Temple's inequality by Wick ordering in two dimensions

(a) A particle in two dimensions has H = −∇² + V with V = x⁴/5 + x²y²/10 + y⁴/5 + 4x² + 2xy (ħ²/2m = 1). E₀ is its lowest energy. Enclose E₀ from the mean and variance of H in a Gaussian.
(b) As in (a), with V = x⁴/5 + x²y²/10 + y⁴/5 + 4x² + 2xy + y².
(c) As in (a), with V = x⁴/5 + x²y²/10 + y⁴/5 + 4x² + 2xy + 4y².

Bounds are rounded outwards (lower ones down, upper ones up), and energy variances are rounded up. Gaps and percentages come from the rounded numbers as printed.

(a) The ground state is unchanged by every reversal of coordinates that keeps V; let E₁ be the next such level. With V₀ = x² + y²,
  V − V₀ = (1/5)(x² − 3y²/8 + 5/4)² + (11/64)(y² − 34/11)² + (1/4)(xy + 1)² + (5/2)(x + 3y/10)² + y²/40 − 97/44
V₀'s first such excited state is the one that grows as x² times its Gaussian, at 1 + 1 + 2 + 2 = 6, so E₁ ≥ 6 − 97/44 > 37/10 = ρ. If E₁ ≥ ρ, then (H − E₀)(H − ρ) ≥ 0, so a state of mean energy η < ρ and variance σ² gives Temple's bounds η − σ²/(ρ − η) ≤ E₀ ≤ η.

If a Gaussian φ² gives x the variance α, the Wick powers :x²: = x² − α, :x³: = x³ − 3αx and :x⁴: = x⁴ − 6αx² + 3α² are orthogonal, with ⟨(:xⁿ:)²⟩ = n!αⁿ. Mixed powers are their products. In them, the constant term of Hφ/φ is η and the rest gives σ².

Take φ = e^(−x² − y²/2), with variances (1/4, 1/2). Then
  Hφ/φ = x⁴/5 + x²y²/10 + y⁴/5 + 2xy − y² + 3
    = (1/5):x⁴: + (1/10):x²y²: + (1/5):y⁴: + (7/20):x²: + 2:xy: − (3/8):y²: + 27/10
  σ² = (1/5)²(3/32) + (1/10)²(1/16) + (1/5)²(3/2) + (7/20)²(1/8) + 2²(1/8) + (3/8)²(1/2) ≤ 0.65
with 77% of that from :xy:. So η = 27/10 and E₀ ≥ 27/10 − 0.65/(37/10 − 27/10) = 41/20 = 2.05.

So 2.05 ≤ E₀ ≤ 2.70, a gap of 25% of the zero-point energy (2.64). Numerically (uncertified) E₀ ≈ 2.563. On the same scale the lower bound misses it by 19%, and the upper by 5.2%.

(b) With V₀ = 9x²/4 + y²,
  V − V₀ = (1/5)(x² + y²/4 − 5/8)² + (3/16)(y² − 7/6)² + 2(x + y/2)² − 1/3
V₀'s first such excited state is the one that grows as y² times its Gaussian, at 3/2 + 1 + 2 + 2 = 13/2, so E₁ ≥ 13/2 − 1/3 = 37/6 = ρ.

Take φ = e^(−x² − y²/2), with variances (1/4, 1/2). Then
  Hφ/φ = x⁴/5 + x²y²/10 + y⁴/5 + 2xy + 3
    = (1/5):x⁴: + (1/10):x²y²: + (1/5):y⁴: + (7/20):x²: + 2:xy: + (5/8):y²: + 16/5
  σ² = (1/5)²(3/32) + (1/10)²(1/16) + (1/5)²(3/2) + (7/20)²(1/8) + 2²(1/8) + (5/8)²(1/2) ≤ 0.775
with 65% of that from :xy:. So η = 16/5 and E₀ ≥ 16/5 − 0.775/(37/6 − 16/5) = 5231/1780 > 2.938.

Take φ = e^(−x² − 2y²/3), with variances (1/4, 3/8). Then
  Hφ/φ = x⁴/5 + x²y²/10 + y⁴/5 + 2xy − 7y²/9 + 10/3
    = (1/5):x⁴: + (1/10):x²y²: + (1/5):y⁴: + (27/80):x²: + 2:xy: − (109/360):y²: + 1523/480
  σ² = (1/5)²(3/32) + (1/10)²(9/256) + (1/5)²(243/512) + (27/80)²(1/8) + 2²(3/32) + (109/360)²(9/32) ≤ 0.439
with 85% of that from :xy:. So η = 1523/480 and E₀ ≥ 1523/480 − 0.439/(37/6 − 1523/480) > 3.026.

So 3.026 ≤ E₀ ≤ 3.173, a gap of 4.7% of the zero-point energy. Numerically (uncertified) E₀ ≈ 3.1026. On the same scale the lower bounds 2.938 and 3.026 miss it by 5.3% and 2.5%, and the upper bounds 3.200 and 3.173 by 3.1% and 2.3%.

(c) With V₀ = 4x² + 4y²,
  V − V₀ = (1/5)(x² − y²)² + (1/2)(xy + 2)² − 2
V₀'s first such excited state is the one that grows as x² times its Gaussian, at 2 + 2 + 4 + 4 = 12, so E₁ ≥ 12 − 2 = 10 = ρ.

Take φ = e^(−x² − y²), with variances (1/4, 1/4). Then
  Hφ/φ = x⁴/5 + x²y²/10 + y⁴/5 + 2xy + 4
    = (1/5):x⁴: + (1/10):x²y²: + (1/5):y⁴: + (13/40):x²: + 2:xy: + (13/40):y²: + 653/160
  σ² = (1/5)²(3/32) + (1/10)²(1/64) + (1/5)²(3/32) + (13/40)²(1/8) + 2²(1/16) + (13/40)²(1/8) ≤ 0.285
with 88% of that from :xy:. So η = 653/160 and E₀ ≥ 653/160 − 0.285/(10 − 653/160) > 4.033.

So 4.033 ≤ E₀ ≤ 4.082, a gap of 1.2% of the zero-point energy. Numerically (uncertified) E₀ ≈ 4.0496. On the same scale the lower bound misses it by 0.41%, and the upper by 0.80%.